Where are the electrons of Xe¹¹⁺?

Xe¹¹⁺ (technetium-like xenon) has 43 electrons and a fixed nucleus, with H = Σᵢ(−½∇ᵢ² − 54/rᵢ) + W (continuum, nonrelativistic, atomic units), where W sums 1/rᵢⱼ over 903 pairs. Let n count the electrons within R of the nucleus. Bound ⟨n⟩ in an exact ground state, of energy E, for R = 0.038, 0.14, 0.47 and 1.2 bohr.

Bounds are rounded outwards (lower ones down, upper ones up). The gap and percentages come from the printed numbers.

The Hartree–Fock determinant [Kr] 4d⁷ ⁴F gives E ≤ −7194. So for any number t, a lower bound L on H + tn gives, in the ground state, t⟨n⟩ ≥ L − E ≥ L + 7194. Smearing the 43 electrons to Gaussians of width s lowers their repulsion, and their difference from a screening charge (charges q shaped like exp(−r²/a²)) has a positive Coulomb energy. Dropping that square gives Onsager's inequality W ≥ Σᵢu(rᵢ) − D, with u(r) = maxₛ[Σq erf(r/√(a² + s²))/r − 1/(√(2π)s)] and D = ΣΣqq′/√(π(a² + a′²)). That leaves independent electrons, whose lowest levels we add up. At t = 0, (q, a) = (1.8, 0.028), (6, 0.081), (16.7, 0.22), (18.4, 0.63) gives D ≤ 2495.99 (the unrounded sum of self-energies near 46.2, 177, 506, 214 and cross terms near 142, 153, 59.3, 482, 196, 520). At a few radii, with one term for each Gaussian and the smeared electron's self-energy last, adding the terms as rounded:

r | best s | u(r) | screened charge 54 − ru
0.02 | 0.020 | 53 + 80 + 85 + 33 − 20 = 231 | 49.4
0.05 | 0.029 | 33.1 + 70.7 + 83.5 + 32.9 − 13.8 = 206.4 | 43.7
0.1 | 0.045 | 17.9 + 52.4 + 78.7 + 32.6 − 8.9 = 172.7 | 36.7
0.2 | 0.074 | 9.0 + 29.7 + 64.9 + 31.7 − 5.4 = 129.9 | 28.0
0.5 | 0.17 | 3.60 + 12.00 + 33.03 + 26.55 − 2.35 = 72.83 | 17.6
1 | 0.35 | 1.80 + 6.00 + 16.69 + 17.48 − 1.14 = 40.83 | 13.2
2 | 0.84 | 0.90 + 3.00 + 8.34 + 9.13 − 0.47 = 20.90 | 12.2

Lower bounds on the filled levels of −½∇² − 54/r + u are 1s² −1234.12, 2s² −196.77, 2p⁶ −186.72, 3s² −47.44, 3p⁶ −43.01, 3d¹⁰ −34.57, 4s² −14.82, 4p⁶ −13.15, 4d⁷ −10.17, so E ≥ −4860.47 − 2495.99 ≥ −7357. That gap, 163 or 2.3% of the upper bound's size, gets divided by t, so t can't be small, while a large t distorts the atom.

The term tn is a barrier of radius R for t > 0, which bounds the count from below, and a well for t < 0, which bounds it from above. The screening is refitted each time. The table has the best t tried from a round series, and, if that gives information, a smaller and a larger one.

R | t | L | count
0.038 | 300 | −6788 | ≥ 1.3
0.038 | 700 | −6122 | ≥ 1.5
0.038 | 1500 | −5210 | ≥ 1.3
0.038 | −200 | −7771 | ≤ 2.9
0.038 | −500 | −8453 | ≤ 2.6
0.038 | −1000 | −9812 | ≤ 2.7
0.14 | 70 | −6689 | ≥ 7.2
0.14 | 150 | −6028 | ≥ 7.7
0.14 | 300 | −5216 | ≥ 6.5
0.14 | −50 | −7886 | ≤ 13.9
0.14 | −100 | −8470 | ≤ 12.8
0.14 | −200 | −9849 | ≤ 13.3
0.47 | 20 | −6804 | ≥ 19.5
0.47 | 50 | −6092 | ≥ 22.0
0.47 | 100 | −5427 | ≥ 17.6
0.47 | −15 | −7795 | ≤ 40.1
0.47 | −30 | −8272 | ≤ 36.0
0.47 | −70 | −9831 | ≤ 37.7
1.2 | 15 | −6787 | ≥ 27.1
1.2 | 30 | −6353 | ≥ 28.0
1.2 | 70 | −5364 | ≥ 26.1
1.2 | −500 | −28844 | ≤ 43.3 (no information)

For the barrier of height 150 and radius 0.14, (q, a) = (1.9, 0.03), (4.1, 0.09), (18.2, 0.25), (18.7, 0.69) gives D ≤ 2123.46 and, per electron, the lower bounds 1s² −1117.53, 2s² −129.60, 2p⁶ −105.15, 3s² −38.38, 3d¹⁰ −33.68, 3p⁶ −33.26, 4s² −13.14, 4p⁶ −11.52, 4d⁷ −10.05, so H + tn ≥ −3904.03 − 2123.46 ≥ −6028. Hence ⟨n⟩ ≥ (−6028 + 7194)/150 ≥ 7.7. Keeping the screening of t = 0 would give only 7.4.

For the well of depth 100 and radius 0.14, (q, a) = (1.7, 0.027), (8.3, 0.086), (14.9, 0.2), (17.9, 0.59) gives D ≤ 2803.41 and, per electron, the lower bounds 1s² −1312.36, 2s² −257.40, 2p⁶ −255.59, 3s² −49.51, 3p⁶ −44.70, 3d¹⁰ −43.43, 4s² −15.06, 4p⁶ −13.38, 4d⁷ −11.58, so H + tn ≥ −5666.04 − 2803.41 ≥ −8470. Hence ⟨n⟩ ≤ (−8470 + 7194)/(−100) ≤ 12.8. Keeping the screening of t = 0 would give only 13.1.

Taking the best rows, and that the count lies between 0 and 43:

R | subshells with ⟨r⟩ < R | determinant's count | certified count | enclosed charge 54 − ⟨n⟩
0.038 | 1s | 2.0 | 1.5 to 2.6 | 51.4 to 52.5
0.14 | 1s 2s 2p | 9.9 | 7.7 to 12.8 | 41.2 to 46.3
0.47 | 1s 2s 2p 3s 3p 3d | 28.1 | 22.0 to 36.0 | 18.0 to 32.0
1.2 | 1s 2s 2p 3s 3p 3d 4s 4p 4d | 42.0 | 28.0 to 43.0 | 11.0 to 26.0

The intervals span 55%, 52%, 50% and 36% of the determinant's counts. On average at most 15.0 electrons lie beyond 1.2 bohr.